A one-dimensional mixture of four Bose gases with contact repulsion

Spinless particles fill an infinite line, with ħ = 1, total density 1 and pair potentials λc δ(x − x′). We bound the ground-state energy per particle, E, at λ = 0.05, 0.1, 0.5 and 2.

Species | Density | Mass | c with A | c with B | c with C | c with D
A (boson) | 0.4 | 1 | 8 | 2 | 2 | 1
B (boson) | 0.2 | 1.25 | 2 | 4 | 3 | 0
C (boson) | 0.2 | 5 | 2 | 3 | 4 | 1
D (boson) | 0.2 | 2 | 1 | 0 | 1 | 2

Bounds on E and e(γ) are rounded outwards (lower ones down, upper ones up). Gaps come from the printed numbers.

A Lieb–Liniger gas of density n, inverse mass μ and coupling g has the energy density μn³e(γ)/2, with γ = g/(μn). Here e rises from γ at weak coupling to π²/3, and is enclosed from its integral equation, at the unrounded γ. The lowest state of any symmetry is bosonic, so this is a lower bound for any set of species that share μ and g. Split H into such pieces, where the μ's of those that hold a species add to at most its 1/mass, and the g's of those that hold a pair to at most its λc. The pieces' energies add to a lower bound.

λ | Piece | n | μ | g | γ | e(γ) ≥ | Energy
0.05 | ABC | 0.8 | 0.11 | 0.082 | 0.932 | 0.6053 | 0.01705
0.05 | ACD | 0.8 | 0.027 | 0.018 | 0.833 | 0.5547 | 0.00383
0.05 | AB | 0.6 | 0.073 | 0.018 | 0.411 | 0.3099 | 0.00244
0.05 | AD | 0.6 | 0.13 | 0.0318 | 0.408 | 0.3078 | 0.00432
0.05 | BC | 0.4 | 0.04 | 0.068 | 4.25 | 1.634 | 0.00209
0.05 | CD | 0.4 | 0.018 | 0.0318 | 4.42 | 1.666 | 0.00096
0.05 | A | 0.4 | 0.66 | 0.2502 | 0.948 | 0.6132 | 0.01295
0.05 | B | 0.2 | 0.577 | 0.032 | 0.277 | 0.2202 | 0.00051
0.05 | C | 0.2 | 0.005 | 0.0002 | 0.200 | 0.1646 | 3×10⁻⁶
0.05 | D | 0.2 | 0.325 | 0.0184 | 0.283 | 0.2243 | 0.00029
So E ≥ 0.0444. Unused coupling: AD 0.0002, CD 0.0002.
0.1 | ABC | 0.8 | 0.14 | 0.155 | 1.38 | 0.81400 | 0.02917
0.1 | ACD | 0.8 | 0.042 | 0.0449 | 1.34 | 0.79362 | 0.00853
0.1 | AB | 0.6 | 0.09 | 0.0449 | 0.831 | 0.55375 | 0.00538
0.1 | AD | 0.6 | 0.11 | 0.0551 | 0.835 | 0.55552 | 0.00660
0.1 | BC | 0.4 | 0.014 | 0.041 | 7.32 | 2.0777 | 0.00093
0.1 | A | 0.4 | 0.618 | 0.5001 | 2.02 | 1.0582 | 0.02093
0.1 | B | 0.2 | 0.556 | 0.1591 | 1.43 | 0.83370 | 0.00185
0.1 | C | 0.2 | 0.004 | 0.1591 | 199 | 3.2246 | 0.00005
0.1 | D | 0.2 | 0.348 | 0.1 | 1.44 | 0.83622 | 0.00116
So E ≥ 0.0746. Unused coupling: AB 0.0001, AC 0.0001, BC 0.104, CD 0.0551.
0.5 | ABC | 0.8 | 0.174 | 0.79 | 5.68 | 1.873 | 0.0834
0.5 | ACD | 0.8 | 0.0258 | 0.12 | 5.81 | 1.892 | 0.0125
0.5 | AB | 0.6 | 0.11 | 0.21 | 3.18 | 1.398 | 0.0166
0.5 | AD | 0.6 | 0.2 | 0.38 | 3.17 | 1.394 | 0.0301
0.5 | A | 0.4 | 0.4902 | 2.5 | 12.7 | 2.473 | 0.0388
0.5 | B | 0.2 | 0.516 | 1 | 9.69 | 2.288 | 0.0047
0.5 | C | 0.2 | 0.0002 | 1.09 | 27300 | 3.288 | 3×10⁻⁶
0.5 | D | 0.2 | 0.2742 | 0.5 | 9.12 | 2.244 | 0.0025
So E ≥ 0.188. Unused coupling: AC 0.09, BC 0.71, CD 0.38.
2 | ABC | 0.8 | 0.2 | 1.9 | 11.9 | 2.427 | 0.1243
2 | AB | 0.6 | 0.4 | 2.07 | 8.63 | 2.203 | 0.0952
2 | AD | 0.6 | 0.396 | 2 | 8.42 | 2.184 | 0.0934
2 | A | 0.4 | 0.004 | 10.03 | 6270 | 3.287 | 0.0004
2 | B | 0.2 | 0.2 | 4.03 | 101 | 3.163 | 0.0025
2 | D | 0.2 | 0.104 | 2 | 96.2 | 3.157 | 0.0013
So E ≥ 0.317. Unused coupling: AB 0.03, AC 2.1, BC 4.1, CC 6.1, CD 2.

From above, a group of species shares one Lieb–Liniger wavefunction, with μ averaged over its particles and g over its pairs. Groups that overlap are independent, and add the mean field λc n n′ for each two of their species. Separate domains divide the line; n is then the density inside one, and its energy is weighted by its share.

λ | Group | Domain (share) | n | μ | g | γ | e(γ) ≤ | Energy
0.05 | A | 1 (1) | 0.4 | 1 | 0.4 | 1.00 | 0.6393 | 0.02046
0.05 | BC | 1 (1) | 0.4 | 0.5 | 0.175 | 0.875 | 0.5765 | 0.00922
0.05 | D | 1 (1) | 0.2 | 0.5 | 0.1 | 1.00 | 0.6393 | 0.00128
Mean field adds 0.02200, so E ≤ 0.0530.
0.1 | A | 1 (1) | 0.4 | 1 | 0.8 | 2.00 | 1.051 | 0.03363
0.1 | BC | 1 (1) | 0.4 | 0.5 | 0.35 | 1.75 | 0.9602 | 0.01536
0.1 | D | 1 (1) | 0.2 | 0.5 | 0.2 | 2.00 | 1.051 | 0.00210
Mean field adds 0.04400, so E ≤ 0.0951.
0.5 | A | 1 (0.81) | 40/81 | 1 | 4 | 8.10 | 2.156 | 0.1052
0.5 | B | 1 (0.81) | 20/81 | 0.8 | 2 | 10.1 | 2.320 | 0.0113
0.5 | D | 1 (0.81) | 20/81 | 0.5 | 1 | 8.10 | 2.156 | 0.0066
0.5 | C | 2 (0.19) | 20/19 | 0.2 | 2 | 9.50 | 2.275 | 0.0504
Mean field adds 0.1481, so E ≤ 0.322.
2 | A | 1 (0.55) | 8/11 | 1 | 16 | 22.0 | 2.769 | 0.2929
2 | B | 2 (0.28) | 5/7 | 0.8 | 8 | 14.0 | 2.532 | 0.1033
2 | D | 2 (0.28) | 5/7 | 0.5 | 4 | 11.2 | 2.390 | 0.0610
2 | C | 3 (0.17) | 20/17 | 0.2 | 8 | 34.0 | 2.936 | 0.0813
So E ≤ 0.539.

Method | λ = 0.05 | λ = 0.1 | λ = 0.5 | λ = 2
E ≥, pieces of one species (0.03 s per λ) | 0.0255 | 0.0414 | 0.088 | 0.113
E ≥, pieces of up to two species (0.09 s) | 0.0423 | 0.0703 | 0.175 | 0.281
E ≥, pieces of up to three species (0.1 s) | 0.0444 | 0.0746 | 0.188 | 0.317
E ≥, pieces of up to four species (0.1 s) | 0.0444 | 0.0746 | 0.188 | 0.317
E ≤, all independent | 0.0536 | 0.0975 | 0.369 | 1.234
E ≤, one group | 0.0577 | 0.1061 | 0.368 | 0.752
E ≤, all apart | 0.0916 | 0.1616 | 0.475 | 0.803
E ≤, best grouping | 0.0530 | 0.0951 | 0.322 | 0.539
best gap/upper bound | 16% | 22% | 42% | 41%